Three lower bounds compared for a well with exponential walls

(a) A particle on the line has H = −d²/dx² + V with V = 2e^(−2x) − 2e^(−x) + e^(2x) (ħ²/2m = 1). E₀ is its lowest energy. Bound E₀ by a solvable potential, by a factorization and by Temple's inequality.
(b) As in (a), with V = 2e^(−2x) − 2e^(−x) + 2e^(2x).

Bounds are rounded outwards (lower ones down, upper ones up). Gaps, percentages and ratios of misses come from the rounded numbers as printed.

(a) Put y = e^(−x) > 0, so that y′ = −y and V = 2y² − 2y + 1/y².

The Morse potential V₀ = 16y²/9 − 44y/9 has levels eₙ = −(4/3 − n)² for n < 4/3, and a continuum from 0. Since
  y²(V − V₀ − 635/162) = 2y⁴/9 + 26y³/9 − 635y²/162 + 1 = (y − 5/6)²(2y²/9 + 88y/27 + 110/81) + 83/1458 ≥ 0
min–max gives E₀ ≥ −16/9 + 635/162 = 347/162.

For real W(x), integrating ‖ψ′ + Wψ‖² by parts gives H = A†A + U, with A = d/dx + W and U = V + W′ − W². As A†A ≥ 0, E₀ ≥ inf U, and a number lies under U if the difference can be written with no negative term. With W = ky + b + a/y, U = (2 − k²)y² − (2bk + k + 2)y − 2ak − b² + (a − 2ab)/y + (1 − a²)/y², and inf U is largest near a = 1.00, b = 0.333 and k = −1.41. For W = −141y/100 + 33/100 + 1/y,
  W′ = 141y/100 + 1/y and W² = 19881y²/10000 − 4653y/5000 − 27111/10000 + 33/(50y) + 1/y²
  U = 119y²/10000 + 1703y/5000 + 27111/10000 + 17/(50y)
  y(U − 17/5) = 119y³/10000 + 1703y²/5000 − 6889y/10000 + 17/50 = (y − 1)²(119y/10000 + 3487/11250) + (49/900)(y − 26/35)² ≥ 0
so E₀ ≥ 17/5 = 3.4.

Let E₁ be the next level. The Morse potential V₀ = 16y²/9 − 20y/3 has levels eₙ = −(2 − n)² for n < 2, and a continuum from 0. Since
  y²(V − V₀ − 43/8) = 2y⁴/9 + 14y³/3 − 43y²/8 + 1 = y(y − 3/4)²(2y/9 + 5) + 2(y − 45/64)² + 23/2048 ≥ 0
min–max gives E₁ ≥ −1 + 43/8 = 35/8. If E₁ ≥ ρ, then (H − E₀)(H − ρ) ≥ 0, so a state of mean energy η < ρ and variance σ² gives Temple's bounds η − σ²/(ρ − η) ≤ E₀ ≤ η.

For ψ = φ = y^(7/2) e^(−3y), (H + 49/4)ψ = (−7y² + 22y + 1/y²)φ. Averaging over the normalized φ², ⟨yⁿ⁺¹⟩/⟨yⁿ⟩ = (n + 7)/6, so ⟨1/y⁴⟩ = 18/5, ⟨1/y²⟩ = 6/5, ⟨1/y⟩ = 1, ⟨y⟩ = 7/6, ⟨y²⟩ = 14/9, ⟨y³⟩ = 7/3 and ⟨y⁴⟩ = 35/9. Then
  (ψ, (H + 49/4)ψ) = ⟨−7y² + 22y + 1/y²⟩ = −98/9 + 77/3 + 6/5 = 719/45
  ‖(H + 49/4)ψ‖² = ⟨49y⁴ − 308y³ + 484y² − 14 + 44/y + 1/y⁴⟩ = 1715/9 − 2156/3 + 6776/9 − 14 + 44 + 18/5 = 11627/45
so η = −49/4 + 719/45 = 671/180 and σ² = 11627/45 − (719/45)² = 6254/2025. Thus E₀ ≥ 671/180 − (6254/2025)/(35/8 − 671/180) = −973/932 > −1.05.

So 3.40 ≤ E₀ ≤ 3.73, a gap of 13% of the zero-point energy (2.48). Numerically (uncertified) E₀ ≈ 3.475. On the same scale the lower bounds 2.14, 3.40 and −1.05 miss it by 54%, 3.0% and 182%, and the upper by 10%. Here the factorization comes 1.335/0.075 ≈ 18 times closer than the solvable potential.

(b) Put y = e^(−x) > 0, so that y′ = −y and V = 2y² − 2y + 2/y².

The Morse potential V₀ = 16y²/9 − 44y/9 has levels eₙ = −(4/3 − n)² for n < 4/3, and a continuum from 0. Since
  y²(V − V₀ − 5) = 2y⁴/9 + 26y³/9 − 5y² + 2 = (y − 1)²(2y²/9 + 10y/3 + 1) + (4/9)(y − 3/2)² ≥ 0
min–max gives E₀ ≥ −16/9 + 5 = 29/9.

With W = by + a/y, U = (2 − b²)y² − (b + 2)y − 2ab + a/y + (2 − a²)/y², and inf U is largest near a = 1.41 and b = −1.18. For W = 7/(5y) − 6y/5,
  W′ = 6y/5 + 7/(5y) and W² = 36y²/25 − 84/25 + 49/(25y²)
  U = 14y²/25 − 4y/5 + 84/25 + 7/(5y) + 1/(25y²)
  y²(U − 13/3) = 14y⁴/25 − 4y³/5 − 73y²/75 + 7y/5 + 1/25 = y(y − 11/8)²(14y/25 + 37/50) + 7y²/2400 + 3y/3200 + 1/25 ≥ 0
so E₀ ≥ 13/3 > 4.33.

The Morse potential V₀ = 16y²/9 − 68y/9 has levels eₙ = −(7/3 − n)² for n < 7/3, and a continuum from 0. Since
  y²(V − V₀ − 61/8) = 2y⁴/9 + 50y³/9 − 61y²/8 + 2 = (y − 7/8)²(2y²/9 + 107y/18 + 751/288) + 7y/576 + 65/18432 ≥ 0
min–max gives E₁ ≥ −16/9 + 61/8 = 421/72 > 29/5.

For ψ = φ = y^(7/2) e^(−3y), (H + 49/4)ψ = (−7y² + 22y + 2/y²)φ. Averaging over the normalized φ², ⟨yⁿ⁺¹⟩/⟨yⁿ⟩ = (n + 7)/6, so ⟨1/y⁴⟩ = 18/5, ⟨1/y²⟩ = 6/5, ⟨1/y⟩ = 1, ⟨y⟩ = 7/6, ⟨y²⟩ = 14/9, ⟨y³⟩ = 7/3 and ⟨y⁴⟩ = 35/9. Then
  (ψ, (H + 49/4)ψ) = ⟨−7y² + 22y + 2/y²⟩ = −98/9 + 77/3 + 12/5 = 773/45
  ‖(H + 49/4)ψ‖² = ⟨49y⁴ − 308y³ + 484y² − 28 + 88/y + 4/y⁴⟩ = 1715/9 − 2156/3 + 6776/9 − 28 + 88 + 72/5 = 13463/45
so η = −49/4 + 773/45 = 887/180 and σ² = 13463/45 − (773/45)² = 8306/2025. Thus E₀ ≥ 887/180 − (8306/2025)/(29/5 − 887/180) = 707/3140 > 0.22.

So 4.33 ≤ E₀ ≤ 4.93, a gap of 21% of the zero-point energy (2.92). Numerically (uncertified) E₀ ≈ 4.778. On the same scale the lower bounds 3.22, 4.33 and 0.22 miss it by 53%, 15% and 156%, and the upper by 5.2%. Here the factorization comes 1.558/0.448 ≈ 3.5 times closer than the solvable potential.